Glauber dynamics of the Ising antiferromagnet in a field on the square lattice with diagonals

Every site of the square lattice with diagonals (each site has 4 axial bonds and 4 diagonal bonds) has a spin + or −. A configuration's weight has a factor 4/5 per bond with equal spins and 3 per +. At rate 1 each site is redrawn given the rest. Bound the generator's least nonzero decay rate Δ, for all large periodic systems whose sides are multiples of 6 cells.

All bounds and ranges are rounded outwards (lower limits down, upper ones up). The percentage width comes from the printed bounds.

Dobrushin's bound. A one-site difference between two coupled copies heals at rate 1. It spreads to a neighbour no faster than its influence, the total variation by which it changes that neighbour's law. So Δ ≥ 1 − Σ influence. Throughout, outside neighbours are treated as independent, even if shared or adjacent, which only adds cases. A site's law, as one neighbour (the partner) changes, with one row for each value of its odds:
other neighbours | odds +:− without the partner | P(+) if the partner is +, − | influence (decimals rounded up)
axial bond:
axial +++, diagonal ++++ | 49152:78125 | 196608/587233, 12288/27913 | 0.1055
axial +++, diagonal +++− | 3072:3125 | 12288/27913, 768/1393 | 0.1112
axial +++, diagonal ++−− | 192:125 | 768/1393, 48/73 | 0.1063
axial +++, diagonal +−−− | 12:5 | 48/73, 3/4 | 27/292
axial +++, diagonal −−−− | 15:4 | 3/4, 75/91 | 27/364
axial ++−, diagonal −−−− | 375:64 | 75/91, 1875/2131 | 0.0557
axial +−−, diagonal −−−− | 9375:1024 | 1875/2131, 46875/50971 | 0.0398
axial −−−, diagonal −−−− | 234375:16384 | 46875/50971, 1171875/1237411 | 0.0274
diagonal bond:
axial ++++, diagonal +++ | 49152:78125 | 196608/587233, 12288/27913 | 0.1055
axial ++++, diagonal ++− | 3072:3125 | 12288/27913, 768/1393 | 0.1112
axial ++++, diagonal +−− | 192:125 | 768/1393, 48/73 | 0.1063
axial ++++, diagonal −−− | 12:5 | 48/73, 3/4 | 27/292
axial +++−, diagonal −−− | 15:4 | 3/4, 75/91 | 27/364
axial ++−−, diagonal −−− | 375:64 | 75/91, 1875/2131 | 0.0557
axial +−−−, diagonal −−− | 9375:1024 | 1875/2131, 46875/50971 | 0.0398
axial −−−−, diagonal −−− | 234375:16384 | 46875/50971, 1171875/1237411 | 0.0274
With the largest influences rounded up, 1 − (4·0.1112 + 4·0.1112) gives Δ ≥ 0.1104.

Pairs. Minus the generator is a sum H of projectors hₓ = 1 − (conditional average over site x), which commute unless adjacent, so H² ≥ H + Σ{h,h′} over bonds. Also {h,h′} ≥ −c(h + h′), with c the two sites' maximal correlation given the rest. The largest distinct values:
bond | their odds without each other | joint weights | c²
axial | 3072:3125, 3072:3125 | [[9437184,12000000], [12000000,9765625]] | 0.012344
diagonal | 3072:3125, 3072:3125 | [[9437184,12000000], [12000000,9765625]] | 0.012344
So the largest c on each bond equals the largest influence, and this gains nothing on Dobrushin.

The coefficient of h may depend on the other sites, which h leaves alone. An exact check shows {h,h′} + ah + a′h′ ≥ 0 with these a, listed by the site's odds without its partner, for partner +, −:
axial bond: 49152:78125 → 0.099, 0.11; 234375:16384 → 0.024, 0.098; 3072:3125 → 0.097, 0.126; 9375:1024 → 0.034, 0.109; 192:125 → 0.089, 0.135; 375:64 → 0.047, 0.12; 12:5 → 0.077, 0.135; 15:4 → 0.062, 0.13
diagonal bond: 49152:78125 → 0.099, 0.11; 234375:16384 → 0.024, 0.098; 3072:3125 → 0.097, 0.126; 9375:1024 → 0.034, 0.109; 192:125 → 0.089, 0.135; 375:64 → 0.047, 0.12; 12:5 → 0.077, 0.135; 15:4 → 0.062, 0.13
Over its bonds, a site's a add up, for example, to 4·0.099 + 4·0.099 = 0.792 amid axial ++++, diagonal ++++; 4·0.089 + 2·0.126 + 2·0.089 = 0.786 amid axial ++++, diagonal ++−−; 0.126 + 3·0.089 + 0.126 + 3·0.089 = 0.786 amid axial +++−, diagonal +++−; 0.135 + 3·0.077 + 2·0.135 + 2·0.077 = 0.79 amid axial +++−, diagonal ++−−; 2·0.126 + 2·0.089 + 4·0.089 = 0.786 amid axial ++−−, diagonal ++++; 2·0.135 + 2·0.077 + 0.135 + 3·0.077 = 0.79 amid axial ++−−, diagonal +++−; 4·0.077 + 3·0.135 + 0.077 = 0.79 amid axial ++++, diagonal +−−−; 3·0.135 + 0.077 + 4·0.077 = 0.79 amid axial +−−−, diagonal ++++. The largest possible sum is 0.792, so Δ ≥ 0.208.

Clusters. A semidefinite program shares the products in H² among the bonds and the connected sets of k sites, so that each set's Σb{h,h′} + Σah is ≥ 0 for every boundary. Then Δ ≥ 1 − Σa, summed over the sets that contain a site.
k | shapes | boundary cases | Δ ≥ (each a constant) | Δ ≥ (each a depends on the neighbours) | unknowns in the latter | seconds
2 | 2 | 72 | 0.111 | 0.215 | 32 | 0.06
3 | 4 | 1220 | 0.501 | 0.533 | 224 | 5
Without the positive products of non-neighbours, k = 3 gives 0.533.

Upper bound. Δ ≤ ⟨H²⟩/⟨H⟩ for any test function. Take Σεₓuₓ, with u = 1, −1 on +, − and ε having phases in multiples of π/3 whose differences have mean cosine 0 on axial bonds and −1 on diagonal bonds (averaging over the pattern's symmetric images gives every such bond that mean). With dₓ = hₓuₓ, the ratio is 1 + 2Σ_bonds Re(ε*ε′)⟨dd′⟩/Σ_sites |ε|²⟨d²⟩. Each average lies between its extremes over all boundary conditions of a surrounding patch:
patch | ⟨d²⟩ | ⟨dd′⟩ axial | ⟨dd′⟩ diagonal | Δ ≤
14 sites (0.09 s) | 0.767 to 0.945 | 0.0695 to 0.0987 | 0.0709 to 0.0979 | 0.700
20 sites (2 s) | 0.799 to 0.917 | 0.0726 to 0.0942 | 0.0727 to 0.0943 | 0.683
Per cell, the last is 1 + (−4·0.0727)/(0.917). So 0.533 ≤ Δ ≤ 0.683, a width of 22% of the upper bound.